Rydberg blockade on a king's graph with vacancies (20 atoms), at detuning Δ = 0.5

20 atoms sit on a square grid of spacing 1 (dots are empty):
  1  2  3  4  .  5
  .  6  7  8  9 10
 11  . 12 13  . 14
 15 16 17 18 19 20
A radius of 1.6 blockades 43 pairs. No such pair may be doubly excited. In units of half the Rabi frequency, H = −Σ σˣᵢ − Δk on the allowed configurations, where k counts excited atoms and Δ = 0.5. Bound the lowest energy E₀.

Bounds, including those on Hψ/ψ, ⟨k⟩ and the cliques' levels, are rounded outwards (lower ones down, upper ones up). Widths come from the printed bounds.

Keeping the blockade only inside the cliques {1,2,6}, {3,4,7,8}, {5,9,10}, {11,15,16}, {12,13,17,18}, {14,19,20} enlarges the space, which can only lower the energy. Each clique is then a superatom whose drive grows as √size, with lowest level −(0.5 + √(0.25 + 4×4))/2 > −2.266 and −(0.5 + √(0.25 + 4×3))/2 = −2, so E₀ ≥ −2×2.266 − 4×2 = −12.532.

Off-diagonal elements are ≤ 0, so E₀ ≥ min Hψ/ψ for any ψ > 0 (Barta). The N(k) configurations with k excitations leave at most F(k) atoms free to be excited. Take ψ = 0.65ᵏ. Then Hψ/ψ (last column) is lowest for an excited set that leaves the most free:
k | N | such a set | its free atoms | F | −k/0.65 − 0.5k − 0.65F ≥
0 | 1 | {} | {1…20} | 20 | −13
1 | 20 | {1} | {3,4,5,7…20} | 17 | −13.09
2 | 147 | {1,5} | {3,4,7,8,11…20} | 14 | −13.18
3 | 510 | {1,5,11} | {3,4,7,8,12,13,14,17,18,19,20} | 11 | −13.27
4 | 880 | {1,5,11,14} | {3,4,7,8,12,13,17,18} | 8 | −13.36
5 | 716 | {1,3,5,11,14} | {12,13,17,18} | 4 | −12.8
6 | 217 | {1,3,5,11,12,14} | {} | 0 | −12.24
So this ψ gives E₀ ≥ −13.36. From above, ψ = 0.65ᵏ weights the rows by N×0.4225ᵏ ≈ 1, 8.45, 26.2, 38.5, 28.0, 9.64, 1.23. The unrounded weights give ⟨k⟩ ≥ 3.043, so E₀ ≤ −(0.5 + 2/0.65)⟨k⟩ ≤ −10.88.

Now let ψ be any function of k. Barta gives E₀ ≥ −13.13 if every ratio r(k) = ψ(k+1)/ψ(k) has F(k)r(k) ≤ 13.13 − 0.5k − k/r(k−1). Rounding each down:
  r(0) = 13.13/20 → 0.6565
  r(1) = (13.13 − 0.5 − 1/0.6565)/17 → 0.6533
  r(2) = (13.13 − 1 − 2/0.6533)/14 → 0.6477
  r(3) = (13.13 − 1.5 − 3/0.6477)/11 → 0.6362
  r(4) = (13.13 − 2 − 4/0.6362)/8 → 0.6053
  r(5) = (13.13 − 2.5 − 5/0.6053)/4 → 0.5924
and finally 13.13 − 3 − 6/0.5924 ≈ 0.0017 ≥ 0. This is a tridiagonal eigenproblem with squared off-diagonals (k+1)F(k) = 20, 34, 42, 44, 40, 24. Rayleigh's upper bound replaces F(k) by its mean (k+1)N(k+1)/N(k), giving 20, 2²×147/20 ≈ 29.4, 3²×510/147 ≈ 31.2, 4²×880/510 ≈ 27.6, 5²×716/880 ≈ 20.3, 6²×217/716 ≈ 10.9.

Barta's and Rayleigh's bounds, each optimized separately, with parameters counted after symmetry and widths relative to the 8.2413 that driving provably gains below −3:
  ψ(k), from the two tridiagonal eigenvalues (6 parameters): [−13.1297, −10.9085], 27%
  a factor per excited atom (20 parameters, 0.3 s): [−12.5177, −11.1911], 16%
  × a function of k (25 parameters, 0.3 s): [−12.3203, −11.1961], 14%
  × a factor per free atom (41 parameters, 0.7 s): [−11.5081, −11.2379], 3.3%
  × pair factors at distance 2 in the blockade graph (91 parameters, 4 s): [−11.4261, −11.2388], 2.3%
  eigenvector (all 2491 configurations): [−11.2414, −11.2413]

Elsewhere ψ(k) gives [−4.31, −3.99] at Δ = −4, [−11.45, −9.51] at Δ = 0, [−19.21, −16.55] at Δ = 2 and [−121.19, −120.54] at Δ = 20. For large Δ the ends approach −6Δ − 24/Δ and −6Δ − 10.9/Δ.